Bounds on the magnetization curve of the spin-1/2 Heisenberg antiferromagnet on the kisrhombille lattice, J = (1, 1, 1/2)

Spins 1/2 sit on the infinite kisrhombille lattice (the dual of the tiling 4.6.12). Its 2D cell has six sites (A, B1, B2, C1 to C3), and B1(−1,0) is B1 shifted by (−1,0) cells. Each cell's 18 bonds form three symmetry classes:
class 1, J₁ = 1: A–B1, A–B1(−1,0), A–B1(−1,1), A–B2, A–B2(0,1), A–B2(−1,1) (making a connected net)
class 2, J₂ = 1: B1–C1, B1–C2, B1–C3(1,0), B2–C1, B2–C2(0,−1), B2–C3 (making a connected net)
class 3, J₃ = 1/2: A–C1, A–C1(−1,1), A–C2, A–C2(−1,0), A–C3, A–C3(0,1) (making a connected net)
H = Σ J Sᵢ·Sⱼ − h Σ Sᶻᵢ counts each bond once, with ħ = 1. Bound the ground-state energy per site e at every h ≥ 0, and the field h* at which all spins become polarized.

Decimal bounds and ranges are rounded outwards (lower ends down, upper ends up). Gaps come from the rounded bounds.

Let c₁, c₂, c₃ be the mean of ⟨S·S⟩ over each class, and m that of ⟨Sᶻ⟩, which by site letter is m = (1/6)m(A) + (1/3)m(B) + (1/2)m(C). Then e = c₁ + c₂ + (1/2)c₃ − hm. A piece with total spin T has Tᶻ ≤ T, so any rising line under its levels, plotted against T, is an operator inequality in Tᶻ. Averaged over the piece's symmetry copies, it holds for these means in any state. S₁, S₂, … are a piece's spins as listed, and a sum of spins shares its letter with its quantum number.

The bond A–B1 has levels −3/4, 1/4 at T = 0, 1, so c₁ ≥ max[−3/4, m(A) + m(B) − 3/4].
The bond B1–C1 likewise gives c₂ ≥ max[−3/4, m(B) + m(C) − 3/4].
The bond A–C1 likewise gives c₃ ≥ max[−3/4, m(A) + m(C) − 3/4].
(a) On the square pyramid {C1, A, A(1,−1), B1, B2}, K = S₂+S₃, L = S₄+S₅ and T = S₁+K+L give S₁·K + S₁·L + K·L = (1/2)T(T+1) − (1/2)L(L+1) − (1/2)K(K+1) − 3/8. Its lowest level for each T is −2, −1/2, 2 at T = 1/2, 3/2, 5/2, and Tᶻ averages to 2m(A) + 2m(B) + m(C). So
  4c₁ + 2c₂ + 2c₃ ≥ max[−2, 3m(A) + 3m(B) + (3/2)m(C) − 11/4, 5m(A) + 5m(B) + (5/2)m(C) − 17/4].
(b) On the three-arm star {B1, C1, C2, C3(1,0)}, K = S₂+S₃+S₄ and T = S₁+K give S₁·K = (1/2)T(T+1) − (1/2)K(K+1) − 3/8. Its lowest level for each T is −3/4, −5/4, 3/4 at T = 0, 1, 2, and Tᶻ averages to m(B) + 3m(C). So
  3c₂ ≥ max[−5/4, 2m(B) + 6m(C) − 13/4].
(c) On the braced square {A, C1, B1, B2}, K = S₃+S₄, L = S₂+K and T = S₁+L give 3S₁·L + S₂·K = (3/2)T(T+1) − L(L+1) − (1/2)K(K+1) − 3/2. Its lowest level for each T is −13/4, −13/4, 11/4 at T = 0, 1, 2, and Tᶻ averages to m(A) + 2m(B) + m(C). So
  6c₁ + 2c₂ + 3c₃ ≥ max[−13/4, 6m(A) + 12m(B) + 6m(C) − 37/4].

Minimizing e under these, with c₁ ≤ 1/4, c₂ ≤ 1/4, c₃ ≤ 1/4, |m(A)| ≤ 1/2, |m(B)| ≤ 1/2 and |m(C)| ≤ 1/2, gives a broken line:
h | optimal c₁, c₂, c₃ | optimal m(A), m(B), m(C) | e ≥
0 to 24/11 | −1/8, −5/12, −1/3 | 1/12, 0, 1/3 | −17/24 − (13/72)h
24/11 to 162/31 | −1/4, 1/4, −3/4 | −1/2, 1/2, 1/2 | −3/8 − (1/3)h
162/31 to 318/49 | −23/160, 7/40, −11/80 | 9/80, 31/80, 1/2 | −3/80 − (191/480)h
above 318/49 | 1/4, 1/4, 1/4 | 1/2, 1/2, 1/2 | 5/8 − (1/2)h
As e is concave in h, and its slope is at least −1/2, only the corners need proof, each by a positive combination of the inequalities:
  h = 0: e = (1/2)(2c₁ + c₂ + c₃) + (1/2)c₂ ≥ −1/2 − 5/24 = −17/24
  h = 24/11: e = (1/11)(c₂ − m(B) − m(C)) + (17/66)(2c₁ + c₂ + c₃) + (2/33)(8c₁ + 4c₂ + 4c₃ − 6m(A) − 6m(B) − 3m(C)) + (3/22)(3c₂ − 2m(B) − 6m(C)) ≥ −3/44 − 17/66 − 1/3 − 39/88 = −97/88
  h = 162/31: e = (24/31)(−m(C)) + (2/31)(8c₁ + 4c₂ + 4c₃ − 6m(A) − 6m(B) − 3m(C)) + (6/31)(3c₂ − 2m(B) − 6m(C)) + (5/62)(6c₁ + 2c₂ + 3c₃ − 6m(A) − 12m(B) − 6m(C)) ≥ −12/31 − 11/31 − 39/62 − 185/248 = −525/248
  h = 318/49: e = (8/7)(−m(C)) + (2/49)(8c₁ + 4c₂ + 4c₃ − 10m(A) − 10m(B) − 5m(C)) + (10/49)(3c₂ − 2m(B) − 6m(C)) + (11/98)(6c₁ + 2c₂ + 3c₃ − 6m(A) − 12m(B) − 6m(C)) ≥ −4/7 − 17/49 − 65/98 − 407/392 = −1027/392

Trial states give upper bounds. In the cone state the spins have azimuth 0° at A, 180° at B1, 180° at B2, 0° at C1, 0° at C2, 0° at C3 in every cell, and one polar angle θ. So e ≤ −(3/8) sin²θ + (5/8) cos²θ − (1/2)h cos θ, which is least at cos θ = (1/4)h, up to 1.
State 1 has B1 and B2 down and the rest up: c₁ = −1/4, c₂ = −1/4, c₃ = 1/4 and m = 1/6, so e ≤ −3/8 − (1/6)h.
State 2 has A down and the rest up: c₁ = −1/4, c₂ = 1/4, c₃ = −1/4 and m = 1/3, so e ≤ −1/8 − (1/3)h.
State 3 has all spins up: c₁ = 1/4, c₂ = 1/4, c₃ = 1/4 and m = 1/2, so e ≤ 5/8 − (1/2)h.

The pieces are added one at a time below. Gaps are relative to 0.375, the size of the trial energy at h = 0. The last column is what the inequalities allow once e is at most the trial energy, before that is rounded.
h | e ≥ from bonds | with (a) | with (b) | with (c) | e ≤ | gap | m over its saturated value
0 | −1.875 | −0.875 | −0.709 | −0.709 | −0.375 (state 1) | 89% | ≤ 0.67
1 | −1.875 | −1.042 | −0.889 | −0.889 | −0.541 (state 1) | 93% | ≤ 0.75
2 | −1.875 | −1.209 | −1.070 | −1.070 | −0.791 (state 2) | 74% | 0.08 to 0.82
3 | −1.875 | −1.375 | −1.375 | −1.375 | −1.125 (state 2) | 67% | 0.27 to 0.86
4 | −2.209 | −1.709 | −1.709 | −1.709 | −1.458 (state 2) | 67% | 0.39 to 0.94
5 | −2.542 | −2.084 | −2.084 | −2.042 | −1.875 (state 3) | 45% | 0.54 to 1.00
6 | −2.875 | −2.500 | −2.500 | −2.425 | −2.375 (state 3) | 13% | 0.66 to 1.00

Above h = 318/49 the lower bound equals the polarized state's energy, so h* ≤ 318/49. The cone is lower than that state up to h = 4. Small tilts εu, with u = 2, −1, −1, 0, 0, 0 on A, B1, B2, C1, C2, C3, do better. As Σ(uᵢ − uⱼ)² is 54, 6 and 24 by class, they change a cell's energy by ε²/2 times hΣSᵢuᵢ² − ΣJSᵢSⱼ(uᵢ − uⱼ)² = 3h − 18, which is negative for h < 6. So 6.000 ≤ h* ≤ 6.490.